A particle in a polyiamond of 38 triangles

▲A ▼B ▲C ▼D ▲E ▼F ▲G ▼H ·· ··
▼I ▲J ▼K ▲L ▼M ▲N ▼O ▲P ▼Q ··
▲R ▼S ▲T ▼U ▲V ▼W ▲X ▼Y ▲Z ▼a
·· ▲b ▼c ▲d ▼e ▲f ▼g ▲h ▼i ▲j
·· ·· ·· ▼k ·· ·· ·· ▼l ·· ··

These equilateral triangles of side 1 are joined along their common edges. Bound the lowest eigenvalue λ₁ of the continuum −∇² with hard walls. Which corners limit the accuracy?

Bounds are rounded outwards (lower ones down, upper ones up), and the tabulated levels μ are rounded down. Gaps come from the printed bounds.

The area is 19√3/2, so Faber–Krahn gives λ₁ ≥ 1.104. Along the three lattice directions, chord lengths ℓ are at most (5, 5, 5) in N and W; (5, 5, 4) in M, O, V, d and e; (5, 4, 4) in E, G, L, T, U and c. Each chord costs at least π²/ℓ², |∇ψ|² is 2/3 of the three squared derivatives' sum, and no triangle, listed or not, has a smaller Σ1/ℓ² than the first, so λ₁ ≥ (2π²/3)(1/25 + 1/25 + 1/25) ≥ 0.7895.

Crouzeix–Raviart functions are linear on each triangle and match only at edge midpoints. Their lowest level μ obeys μu = 16u − 4s, where s sums u over the other edges of an edge's two triangles. By Collatz–Wielandt, the largest s/u for any positive u on the 46 inner edges bounds μ from below:

edge | u | s | s/u ≤
AB | 11 | 12 + 26 = 38 | 3.455
AI | 12 | 11 + 32 = 43 | 3.584
BC | 26 | 11 + 31 + 52 = 94 | 3.616
CD | 31 | 26 + 52 + 37 = 115 | 3.710
CK | 52 | 26 + 31 + 57 + 79 = 193 | 3.712
DE | 37 | 31 + 37 + 69 = 137 | 3.703
EF | 37 | 37 + 69 + 31 = 137 | 3.703
EM | 69 | 37 + 37 + 90 + 92 = 256 | 3.711
FG | 31 | 37 + 23 + 54 = 114 | 3.678
GH | 23 | 31 + 54 = 85 | 3.696
GO | 54 | 31 + 23 + 83 + 62 = 199 | 3.686
IJ | 32 | 12 + 57 + 48 = 117 | 3.657
JK | 57 | 52 + 32 + 48 + 79 = 211 | 3.702
JS | 48 | 32 + 57 + 29 + 59 = 177 | 3.688
KL | 79 | 52 + 57 + 90 + 94 = 293 | 3.709
LM | 90 | 69 + 79 + 94 + 92 = 334 | 3.712
LU | 94 | 79 + 90 + 83 + 96 = 348 | 3.703
MN | 92 | 69 + 90 + 83 + 99 = 341 | 3.707
NO | 83 | 54 + 92 + 99 + 62 = 307 | 3.699
NW | 99 | 92 + 83 + 99 + 92 = 366 | 3.697
OP | 62 | 54 + 83 + 33 + 59 = 229 | 3.694
PQ | 33 | 62 + 59 = 121 | 3.667
PY | 59 | 62 + 33 + 73 + 51 = 219 | 3.712
RS | 29 | 48 + 59 = 107 | 3.690
ST | 59 | 48 + 29 + 83 + 58 = 218 | 3.695
TU | 83 | 94 + 59 + 58 + 96 = 307 | 3.699
Tc | 58 | 59 + 83 + 28 + 45 = 215 | 3.707
UV | 96 | 94 + 83 + 99 + 80 = 356 | 3.709
VW | 99 | 99 + 96 + 80 + 92 = 367 | 3.708
Ve | 80 | 96 + 99 + 54 + 48 = 297 | 3.713
WX | 92 | 99 + 99 + 73 + 69 = 340 | 3.696
XY | 73 | 59 + 92 + 69 + 51 = 271 | 3.713
Xg | 69 | 92 + 73 + 44 + 45 = 254 | 3.682
YZ | 51 | 59 + 73 + 23 + 34 = 189 | 3.706
Za | 23 | 51 + 34 = 85 | 3.696
Zi | 34 | 51 + 23 + 32 + 18 = 124 | 3.648
bc | 28 | 58 + 45 = 103 | 3.679
cd | 45 | 58 + 28 + 54 + 27 = 167 | 3.712
de | 54 | 80 + 45 + 27 + 48 = 200 | 3.704
dk | 27 | 45 + 54 = 99 | 3.667
ef | 48 | 80 + 54 + 44 = 178 | 3.709
fg | 44 | 69 + 48 + 45 = 162 | 3.682
gh | 45 | 69 + 44 + 32 + 21 = 166 | 3.689
hi | 32 | 34 + 45 + 21 + 18 = 118 | 3.688
hl | 21 | 45 + 32 = 77 | 3.667
ij | 18 | 34 + 32 = 66 | 3.667

So μ ≥ 16 − 4×297/80 = 23/20, from Ve. Liu's bound 1/λ₁ ≤ 1/μ + (0.1893h)² allows for what such functions miss on triangles of side h. With h = 1 it gives λ₁ ≥ 1.104. From above, take a continuous piecewise linear ψ with these values on the lattice with h = 1/2, where dots lie on the wall:

     ·   ·   ·   ·   ·   ·   ·   ·   ·
   ·   3   5   7   7   7   5   2   ·
 ·   3   7  11  13  14  12   8   ·   ·   ·
   ·   5  11  16  18  18  15   9   3   ·
     ·   8  14  18  20  19  14   8   ·   ·   ·
   ·   3   9  15  18  18  16  12   6   2   ·
 ·   ·   ·   8  13  15  14  11   8   4   ·
       ·   3   6   8   8   7   6   4   1   ·
     ·   ·   ·   3   ·   ·   ·   2   ·   ·   ·
               ·   ·           ·   ·
                 ·               ·

With Σψ² = 6478 and Σψψ′ = 17684 over neighbouring pairs, λ₁ ≤ 32(19434 − 17684)/(19434 + 17684) ≤ 1.509. On finer meshes, the same two methods give:

h | edges | μ | lower | upper | gap/upper | time
1/2 | 206 | 1.325 | 1.309 | 1.498 | 13% | 20 ms
1/4 | 868 | 1.3714 | 1.367 | 1.435 | 4.7% | 30 ms
1/8 | 3560 | 1.3889 | 1.387 | 1.414 | 1.9% | 90 ms
1/16 | 14416 | 1.3958 | 1.395 | 1.406 | 0.78% | 1.0 s (also bounding λ₂ to λ₅)

The finest mesh also proves λ₂ ≥ ρ = 2.98. For a normalized trial state u of energy Λ < ρ and a field σ with div σ = −Λu, let η² = ∫|σ − ∇u|². Lehmann–Goerisch gives 1/λ₁ ≤ 1/Λ + ρη²/(Λ²(ρ − Λ)).

degree | triangles | η² | lower | upper Λ | gap/upper | time
2 | 152 | 0.0185 | 1.379 | 1.414 | 2.5% | 20 ms
4 | 152 | 0.00464 | 1.3947 | 1.4035 | 0.63% | 40 ms
2 | 316, graded | 0.00251 | 1.3980 | 1.402822 | 0.34% | 30 ms
4 | 480, graded | 2.2×10⁻⁵ | 1.400591 | 1.400633 | 0.0030% | 0.1 s

At a corner of angle θ, ψ grows as r to the power 180°/θ. With degree 4 and no grading, the small triangles that touch singular corners hold these shares of η²:

corner shared by | angle | exponent | share
RSTbc | 300° | 3/5 | 31.0%
GHOPQ | 300° | 3/5 | 30.4%
PQYZa | 300° | 3/5 | 23.4%
defk | 240° | 3/4 | 4.7%
IJRS | 240° | 3/4 | 3.4%
fghl | 240° | 3/4 | 2.9%
bcdk | 240° | 3/4 | 2.2%
Zaij | 240° | 3/4 | 0.9%
the other three together | – | – | 0.8%

The rest of the mesh holds 0.3%.